Bounds on the magnetization curve of the spin-1 Heisenberg antiferromagnet on a bond-depleted kagome lattice, J = (1/4, 1/2, 2/3, 1)

Spins 1 sit on an infinite kagome lattice with 2/9 of its bonds removed. Its 2D cell has nine sites (A1, A2, B1, B2, C, D1 to D4), and B2(1,0) is B2 shifted by (1,0) cells. Each cell's 14 bonds form four symmetry classes:
class 1, J₁ = 1/4: A1–B1, A1–B2, A2–B1, A2–B2(1,0) (making chains)
class 2, J₂ = 1/2: A1–D1, A1–D2, A2–D3(−1,1), A2–D4(0,1) (making three-site paths)
class 3, J₃ = 2/3: C–D1(1,0), C–D2, C–D3, C–D4 (making four-arm stars)
class 4, J₄ = 1: B1–B2, B1–B2(1,0) (making chains)
H = Σ J Sᵢ·Sⱼ − h Σ Sᶻᵢ counts each bond once, with ħ = 1. Bound the ground-state energy per site e at every h ≥ 0, and the field h* at which all spins become polarized.

Decimal bounds and ranges are rounded outwards (lower ends down, upper ends up), the cone's coefficient of sin²θ up and its highest h down. Gaps and the trial energy's size come from the rounded bounds.

Let c₁, c₂, c₃, c₄ be the mean of ⟨S·S⟩ over each class, and m that of ⟨Sᶻ⟩, which by site letter is m = (2/9)m(A) + (2/9)m(B) + (1/9)m(C) + (4/9)m(D). Then e = (1/9)c₁ + (2/9)c₂ + (8/27)c₃ + (2/9)c₄ − hm. A piece with total spin T has Tᶻ ≤ T, so any rising line under its levels, plotted against T, is an operator inequality in Tᶻ. Averaged over the piece's symmetry copies, it holds for these means in any state. S₁, S₂, … are a piece's spins as listed, and a sum of spins shares its letter with its quantum number.

The bond A1–B1 has levels −2, −1, 1 at T = 0, 1, 2, so c₁ ≥ max[−2, m(A) + m(B) − 2, 2m(A) + 2m(B) − 3].
The bond A1–D1 likewise gives c₂ ≥ max[−2, m(A) + m(D) − 2, 2m(A) + 2m(D) − 3].
The bond C–D1(1,0) likewise gives c₃ ≥ max[−2, m(C) + m(D) − 2, 2m(C) + 2m(D) − 3].
The bond B1–B2 likewise gives c₄ ≥ max[−2, 2m(B) − 2, 4m(B) − 3].
(a) On the four-arm star {C, D2, D3, D4, D1(1,0)}, K = S₂+S₃+S₄+S₅ and T = S₁+K give S₁·K = (1/2)T(T+1) − (1/2)K(K+1) − 1. Its lowest level for each T is −2, −3, −4, −5, −1, 4 at T = 0, 1, 2, 3, 4, 5, and Tᶻ averages to m(C) + 4m(D). So
  4c₃ ≥ max[−5, 4m(C) + 16m(D) − 17, 5m(C) + 20m(D) − 21].
(b) On the triangle {A1, B1, B2}, T = S₁+S₂+S₃ gives S₁·S₂ + S₁·S₃ + S₂·S₃ = (1/2)T(T+1) − 3. Its lowest level for each T is −3, −2, 0, 3 at T = 0, 1, 2, 3, and Tᶻ averages to m(A) + 2m(B). So
  2c₁ + c₄ ≥ max[−3, m(A) + 2m(B) − 3, 2m(A) + 4m(B) − 4, 3m(A) + 6m(B) − 6].
(c) On the two-arm star {A1, D1, D2}, K = S₂+S₃ and T = S₁+K give S₁·K = (1/2)T(T+1) − (1/2)K(K+1) − 1. Its lowest level for each T is −2, −3, −1, 2 at T = 0, 1, 2, 3, and Tᶻ averages to m(A) + 2m(D). So
  2c₂ ≥ max[−3, 2m(A) + 4m(D) − 5, 3m(A) + 6m(D) − 7].
(d) The two-arm star {B1, B2, B2(1,0)} has the levels of (c), and Tᶻ averages to 3m(B). So
  2c₄ ≥ max[−3, 6m(B) − 5, 9m(B) − 7].

Minimizing e under these, with c₁ ≤ 1, c₂ ≤ 1, c₃ ≤ 1, c₄ ≤ 1, |m(A)| ≤ 1, |m(B)| ≤ 1, |m(C)| ≤ 1 and |m(D)| ≤ 1, gives a broken line:
h | optimal c₁, c₂, c₃, c₄ | optimal m(A), m(B), m(C), m(D) | e ≥
0 to 1 | −3/4, −3/2, −5/4, −3/2 | −1/2, 1/4, 0, 3/4 | −121/108 − (5/18)h
1 to 5/4 | −1/2, −3/2, −5/4, −3/2 | 0, 1/4, 1/4, 1/2 | −59/54 − (11/36)h
5/4 to 4/3 | −1/4, −1, −5/4, −3/2 | 1/2, 1/4, 1/4, 1/2 | −103/108 − (5/12)h
4/3 to 5/2 | −1/4, −1/2, −5/4, −3/2 | 1/2, 1/4, 0, 3/4 | −91/108 − (1/2)h
5/2 to 8/3 | 1/2, 1/2, −5/4, −1 | 1, 1/2, 0, 3/4 | −23/54 − (2/3)h
8/3 to 10/3 | 1/2, 1/2, −1, −1 | 1, 1/2, 1/4, 3/4 | −19/54 − (25/36)h
10/3 to 23/6 | 1/2, 3/4, −1/4, −1 | 1, 1/2, 1/2, 7/8 | −2/27 − (7/9)h
23/6 to 9/2 | 1/2, 1, 1, −1 | 1, 1/2, 1, 1 | 19/54 − (8/9)h
above 9/2 | 1, 1, 1, 1 | 1, 1, 1, 1 | 23/27 − h
As e is concave in h, and its slope is at least −1, only the corners need proof, each by a positive combination of the inequalities. For example:
  h = 0: e = (8/27)c₃ + (1/18)(2c₁ + c₄) + (2/9)c₂ + (1/6)c₄ ≥ −10/27 − 1/6 − 1/3 − 1/4 = −121/108
  h = 5/2: e = (2/9)(c₂ − 2m(A) − 2m(D)) + (4/27)(c₃ − m(C) − m(D)) + (1/6)(c₄ − 2m(B)) + (1/54)c₃ + (7/54)(c₃ − m(C) − 4m(D)) + (1/18)(2c₁ + c₄ − 2m(A) − 4m(B)) ≥ −2/3 − 8/27 − 1/3 − 5/216 − 119/216 − 2/9 = −113/54
  h = 9/2: e = (7/18)(−m(A)) + (16/27)(−m(D)) + (2/9)(c₂ − 2m(A) − 2m(D)) + (14/81)(c₃ − 2m(C) − 2m(D)) + (1/6)(c₄ − 4m(B)) + (5/162)(4c₃ − 5m(C) − 20m(D)) + (1/18)(2c₁ + c₄ − 3m(A) − 6m(B)) ≥ −7/18 − 16/27 − 2/3 − 14/27 − 1/2 − 35/54 − 1/3 = −197/54

Trial states give upper bounds. In the cone state the spins have azimuth 0° at A1, 15° at A2, 270° at B1, 105° at B2, 0° at C, 180° at D1, 180° at D2, 180° at D3, 180° at D4, advancing by 0° and 15° per cell along the axes, and one polar angle θ. So e ≤ −0.7475 sin²θ + (23/27) cos²θ − h cos θ, which is least at cos θ ≈ 0.3126 h, up to 1.
State 1 has A1, A2, B1 and C down and the rest up: c₁ = 0, c₂ = −1, c₃ = −1, c₄ = −1 and m = 1/9, so e ≤ −20/27 − (1/9)h.
State 2 has B1 and C down and the rest up: c₁ = 0, c₂ = 1, c₃ = −1, c₄ = −1 and m = 5/9, so e ≤ −8/27 − (5/9)h.
State 3 has all spins up: c₁ = 1, c₂ = 1, c₃ = 1, c₄ = 1 and m = 1, so e ≤ 23/27 − h.

The pieces are added one at a time below. Gaps are relative to 0.747, the size of the trial energy at h = 0. The last column is what the inequalities allow once e is at most the trial energy, before that is rounded.
h | e ≥ from bonds | with (a) | with (b) | with (c) | with (d) | e ≤ | gap | m over its saturated value
0 | −1.704 | −1.482 | −1.315 | −1.204 | −1.121 | −0.747 (cone) | 50% | ≤ 0.54
1 | −1.815 | −1.649 | −1.482 | −1.454 | −1.399 | −0.903 (cone) | 66% | ≤ 0.76
2 | −2.149 | −2.010 | −1.857 | −1.843 | −1.843 | −1.407 (state 2) | 58% | 0.14 to 0.90
3 | −2.630 | −2.491 | −2.436 | −2.436 | −2.436 | −2.154 (cone) | 38% | 0.38 to 1.00
4 | −3.408 | −3.260 | −3.204 | −3.204 | −3.204 | −3.148 (state 3) | 7.5% | 0.72 to 1.00

Above h = 9/2 the lower bound equals the polarized state's energy, so h* ≤ 9/2 = 4.5. The cone is lower than that state up to h = 3.198. Small tilts εu, with u = 0, 0, 1, −1, 0, 0, 0, 0, 0 on A1, A2, B1, B2, C, D1, D2, D3, D4, do better. As Σ(uᵢ − uⱼ)² is 4, 0, 0 and 8 by class, they change a cell's energy by ε²/2 times hΣSᵢuᵢ² − ΣJSᵢSⱼ(uᵢ − uⱼ)² = 2h − 9, which is negative for h < 9/2. So h* = 9/2 exactly.